Is there a complete gap above band 1 of a body-centred tetragonal lattice with space group I422?

An atom in the infinite continuum has H = −∇² + V with

V = −2 (cos x cos z + cos y cos z) + 1.5 (sin 2x sin y sin z − sin x sin 2y sin z).

The coordinates are the phases bᵢ·r of the conventional cell's reciprocal basis, so ∇² = ∂x² + ∂y² + 0.75∂z², with energies in units of ħ²b₁²/2m. Reciprocal vectors G = (h, j, l) have integer entries with h + j + l even, and |G|² = h² + j² + 0.75l². Bound Δ = min E₂(k) − max E₁(k), over the whole Brillouin zone of the primitive cell.

Bounds are rounded outwards (lower ones down, upper ones up), and squared distances are rounded up. Percentages and bounds on Δ come from the printed numbers, unless marked “before rounding” or “by slope”.

Term by term V ≥ −(2×2 + 1.5×2) = −7, and subdividing the cell proves V ≥ v = −4.01. Treated as separate oscillators (uncertified), the wells give Δ ≈ 2.0.

well at (in units of π) | per primitive cell | V | curvatures κ | quanta √(2κ) | lowest level
(0, 0, 0) | 1 | −4.00 | 2.00, 2.00, 3.00 | 2.00, 2.00, 2.45 | −0.78
(0.70, 0.30, 1/2) | 4 | −2.31 | 0.709, 5.64, 6.93 | 1.19, 3.36, 3.72 | 1.83

Symmetry and time reversal leave 1/16 of the zone, a polyhedron with corners Γ = (0, 0, 0), (1/2, 1/2, 0), (1/2, 1/2, 1/2), (0, 0, 1), (7/8, 0, 0), (1/8, 0, 1), (7/8, 1/8, 0) and (1/8, 1/8, 1), where |k|² ≤ 25/32. Plane waves up to a cutoff give upper bounds. On the rest H(k) ≥ d(G) = (|G| − |k|max)² − 4.01. If every d exceeds 0.6, subtracting Σ V|G⟩⟨G|V/(d − 0.6) over them (Schur) gives a lower matrix, whose levels below 0.6 are lower bounds at every k. Where a coarse search puts the edges, the two matrices give:

G² up to | waves | least d | E₁ at (0, 0, 1) | E₂ at (1/2, 1/2, 0)
5 | 27 | (√5.75 − 0.884)² − 4.01 ≈ −1.7 | ≤ −0.96, no lower bound | ≤ 0.29, no lower bound
8 | 63 | (√9.75 − 0.884)² − 4.01 ≈ 1.0 | [−1.25, −1.10] | [−0.35, 0.01]
14 | 145 | (√15.75 − 0.884)² − 4.01 ≈ 5.5 | [−1.1258, −1.1227] | [−0.0277, −0.0248]
23.75 | 305 | (√25.75 − 0.884)² − 4.01 ≈ 13.5 | [−1.12416, −1.12414] | [−0.02618, −0.02610]

With 305 waves, the symmetry points and corners show that Δ ≤ −0.02 + 1.13 = 1.11:

k | levels for V = 0 | E₁ | E₂
Γ | 0, 7/4 (×8) | [−1.22, −1.21] | [0.47, 0.48]
(1/2, 0, 1/2) | 7/16 (×2) | [−1.16, −1.15] | [0.06, 0.07]
(1/2, 1/2, 0) | 1/2 (×2) | [−1.15, −1.14] | [−0.03, −0.02]
(1/2, 1/2, 1/2) | 11/16 (×4) | [−1.15, −1.14] | [0.12, 0.13]
(0, 0, 1) | 3/4 (×2) | [−1.13, −1.12] | [0.22, 0.23]
(7/8, 0, 0) | 0.77 (×3) | [−1.13, −1.12] | [0.19, 0.20]
(7/8, 1/8, 0) | 25/32 (×4) | [−1.13, −1.12] | [0.16, 0.17]

In between, use that H(k) − |k|² is affine in k. Cut the domain into five cells and freeze the lowest state of each centre. Its energy is at least E₁ and convex in k, so the corners prove E₁ ≤ −0.77:

corners | top Ritz value there
Γ, (0, 0, 1), (1/8, 0, 1), (1/8, 1/8, 1) | −0.79, −1.06, −1.06, −1.05
Γ, (1/2, 1/2, 0), (1/2, 1/2, 1/2), (7/8, 1/8, 0) | −0.90, −1.08, −0.98, −0.92
Γ, (1/2, 1/2, 1/2), (1/8, 0, 1), (1/8, 1/8, 1) | −0.86, −0.92, −0.98, −1.00
Γ, (1/2, 1/2, 1/2), (7/8, 0, 0), (1/8, 0, 1) | −0.95, −0.96, −0.77, −0.78
Γ, (1/2, 1/2, 1/2), (7/8, 0, 0), (7/8, 1/8, 0) | −0.86, −0.92, −0.98, −1.00

For E₂, cut the domain afresh, and in each cell add to the lower matrix a large multiple of the projector on the centre's lowest state. That has rank one, so the least eigenvalue μ is still at most E₂. For any point c, μ − |k − c|² is concave in k, so its least value at the corners bounds the whole cell. With rounded entries this gives E₂ ≥ −0.36:

corners | μ there | c | squared distance to c | least difference
Γ, (0, 0, 1), (1/8, 0, 1), (1/8, 1/8, 1) | 0.42, 0.20, 0.18, 0.16 | (0.08, 0.08, 0.67) | 0.35, 0.10, 0.10, 0.09 | 0.07
Γ, (1/2, 1/2, 0), (1/2, 1/2, 1/2), (7/8, 1/8, 0) | 0.21, −0.07, 0.05, 0.04 | (0.5, 0.28, 0.09) | 0.34, 0.06, 0.18, 0.18 | −0.14
Γ, (1/2, 1/2, 1/2), (1/8, 0, 1), (1/8, 1/8, 1) | 0.36, −0.04, 0.14, 0.16 | (0.34, 0.3, 0.6) | 0.48, 0.08, 0.26, 0.20 | −0.12
Γ, (1/2, 1/2, 1/2), (7/8, 0, 0), (1/8, 0, 1) | 0.31, −0.03, −0.06, 0.02 | (0.52, 0, 0.47) | 0.44, 0.26, 0.30, 0.37 | −0.36
Γ, (1/2, 1/2, 1/2), (7/8, 0, 0), (7/8, 1/8, 0) | 0.18, 0.01, 0.07, 0.08 | (0.5, 0.2, 0.2) | 0.32, 0.16, 0.22, 0.18 | −0.15

Conversely, E₁ ≥ −1.12416 at (0, 0, 1) and E₂ ≤ −0.02610 at (1/2, 1/2, 0), so Δ ≤ 1.09806. The slack is the distance to that, as a share of its size. Now bisect the worst cell repeatedly, each half keeping its parent's bound if that is better. Here the corner values and distances aren't rounded. For comparison, the last column uses only that √(E + 4.01) has slope at most 1 in k, with at least as many cells.

cells | max E₁ ≤ | min E₂ ≥ | Δ ≥ | slack | time | Δ ≥, by slope
5 + 5 | −0.77 | −0.35 | 0.42 | 62% | 1.3 s | −3.55
8 + 8 | −0.86 | −0.14 | 0.72 | 34% | 2.7 s | −3.11
40 + 40 | −1.02 | −0.05 | 0.97 | 12% | 17 s | −1.32
200 + 200 | −1.105 | −0.027 | 1.078 | 1.8% | 69 s | −0.20
800 + 200 | −1.12394 | −0.02618 | 1.09776 | 0.027% | 100 s | 0.38

So 1.09776 ≤ Δ ≤ 1.09806, and the gap is complete. Before rounding, the cutoff's uncertainty in the two levels behind the upper bound makes up 31% of this interval. Discarding the cells whose bounds rule them out puts the minimum within 0.028 of (1/2, 1/2, 0), up to symmetry. The oscillator estimate is about 1.8 times the gap.

The same proof at other depths gives:

V scaled by | max E₁ | min E₂ | Δ
0.25 | [0.46, 0.47] | [0.46, 0.47] | [−0.01, 0.01]
0.5 | [−0.01, 0.01] | [0.36, 0.38] | [0.35, 0.39]
0.75 | [−0.54, −0.52] | [0.20, 0.21] | [0.72, 0.75]
1 | [−1.12416, −1.12394] | [−0.02618, −0.02610] | [1.09776, 1.09806]